Model of an ion on sidebands of two modes: lowest level of a sector

A doublet (σz = ±1, σ₊ = σ₋† = |↑⟩⟨↓|) couples to untruncated oscillators a and b. In units of a's quantum,
H = a†a + b†b + 0.25σz + 0.4(a²σ₊ + a†²σ₋) + 0.4(b†σ₊ + bσ₋).
Enclose the lowest energy E among the states that H connects to |0,0,↑⟩ (no quanta in a, none in b).

Bounds are rounded outwards (lower ones down, upper ones up). Gaps, misses and percentage errors come from the printed numbers.

bσ₋ annihilates |0,0,↑⟩, and a†²σ₋ and b†σ₊ alternately generate |0,0,↑⟩, |2,0,↓⟩, |2,1,↑⟩, |4,1,↓⟩, |4,2,↑⟩, …. In this chain d(n) = ⟨n|H|n⟩ and β(n) = ⟨n−1|H|n⟩², counting sites from 0.
|2j,j,↑⟩: d(2j) = 2j + j + 0.25 = 3j + 0.25, β(2j) = 0.16j.
|2j+2,j,↓⟩: d(2j+1) = (2j+2) + j − 0.25 = 3j + 1.75, β(2j+1) = 0.16(2j+2)(2j+1).
Thus d = 0.25, 1.75, 3.25, 4.75, 6.25, 7.75, 9.25, 10.75, … and β = 0, 0.32, 0.16, 1.92, 0.32, 4.8, 0.48, 8.96, ….

For any weight q > 0, a link can lower the energy by at most qψ(n)² + (β/q)ψ(n−1)², by a completed square. So H ≥ diag R, with R(n) = d(n) − q(n) − β(n+1)/q(n+1) and q(0) = 0. The weights q(2j) = 2j and q(2j+1) = 0.8(2j+2) give
R(2j) = 3j + 0.25 − 2j − 0.2(2j+1) = 0.6j + 0.05,
R(2j+1) = 3j + 1.75 − 0.8(2j+2) − 0.08 = 1.4j + 0.07.
So R = 0.05, 0.07, 0.65, 1.47, 1.25, … and E ≥ R(0) = 0.05.

Now keep sites 0 to 3 exact. For the tail, q(2j) = j and q(2j+1) = 2j+2 give
R(2j) = 3j + 0.25 − j − 0.16(2j+1) = 1.68j + 0.09,
R(2j+1) = 3j + 1.75 − (2j+2) − 0.16 = j − 0.41.
Beyond site 3, R(n) ≥ R(5) = 1.59 ≥ x = 0.0545, so there the pivots of H − x, eliminated inwards by p(n) = d(n) − x − β(n+1)/p(n+1), are at least q(n). From q(4) = 2, rounding down:
p(3): 4.6955 − 0.32/2 → 4.5355
p(2): 3.1955 − 1.92/4.5355 → 2.7721
p(1): 1.6955 − 0.16/2.7721 → 1.6377
p(0): 0.1955 − 0.32/1.6377 → 0.0001
All are positive, so E ≥ 0.0545. The state ψ = (100, −35, 5, −1) has Σψ² = 11251 and Σdψ² = 2500 + 2143.75 + 81.25 + 4.75 = 4729.75, and the links subtract 2(3500√0.32 + 175√0.16 + 5√1.92) ≥ 4113.6, so ⟨H⟩ ≤ (4729.75 − 4113.6)/11251 ≤ 0.0548.

The coupling lowers the level by S = d(0) − E ≈ 0.195. Each row is a separate certificate, whose pivots keep more digits than the worked ones.
last site kept | lower (pivots) | upper (chain cut there) | gap/S | time
1 | 0.043 | 0.061 | 0.092 | 3 ms
2 | 0.05447 | 0.05542 | 0.0049 | 4 ms
3 | 0.054601 | 0.054634 | 1.7e-4 | 3 ms
4 | 0.0546218 | 0.0546234 | 8.2e-6 | 3 ms
5 | 0.054622219 | 0.054622246 | 1.4e-7 | 3 ms

The bound 0.05 misses by 2.4% of S, of which 81% is ⟨R⟩ − R(0) and 19% the dropped squares. Uncertified, ⟨a†a⟩ ≈ 0.218, ⟨b†b⟩ ≈ 0.00240 and ⟨σz⟩ ≈ 0.787.

Second-order perturbation theory about site 0 gives 0.25 − 0.32/1.5 ≈ 0.0367, which is too low by 9.2% of S. Fourth order adds (0.32/1.5²)(0.32/1.5 − 0.16/3) ≈ 0.0228, and the sum, 0.0595, is too high by 2.5% of S.

With the couplings scaled by λ, new round weights, and the miss and S taken from each row's upper bound:
λ | bound from the least R | E | its miss/S
0.25 | 0.23400 | [0.23675, 0.23676] | 21%
0.5 | 0.1875 | [0.1979, 0.1980] | 20%
1.5 | −0.2000 | [−0.1582, −0.1581] | 10%
2 | −0.550 | [−0.432, −0.431] | 17%
3 | −2.69 | [−1.40, −1.39] | 79%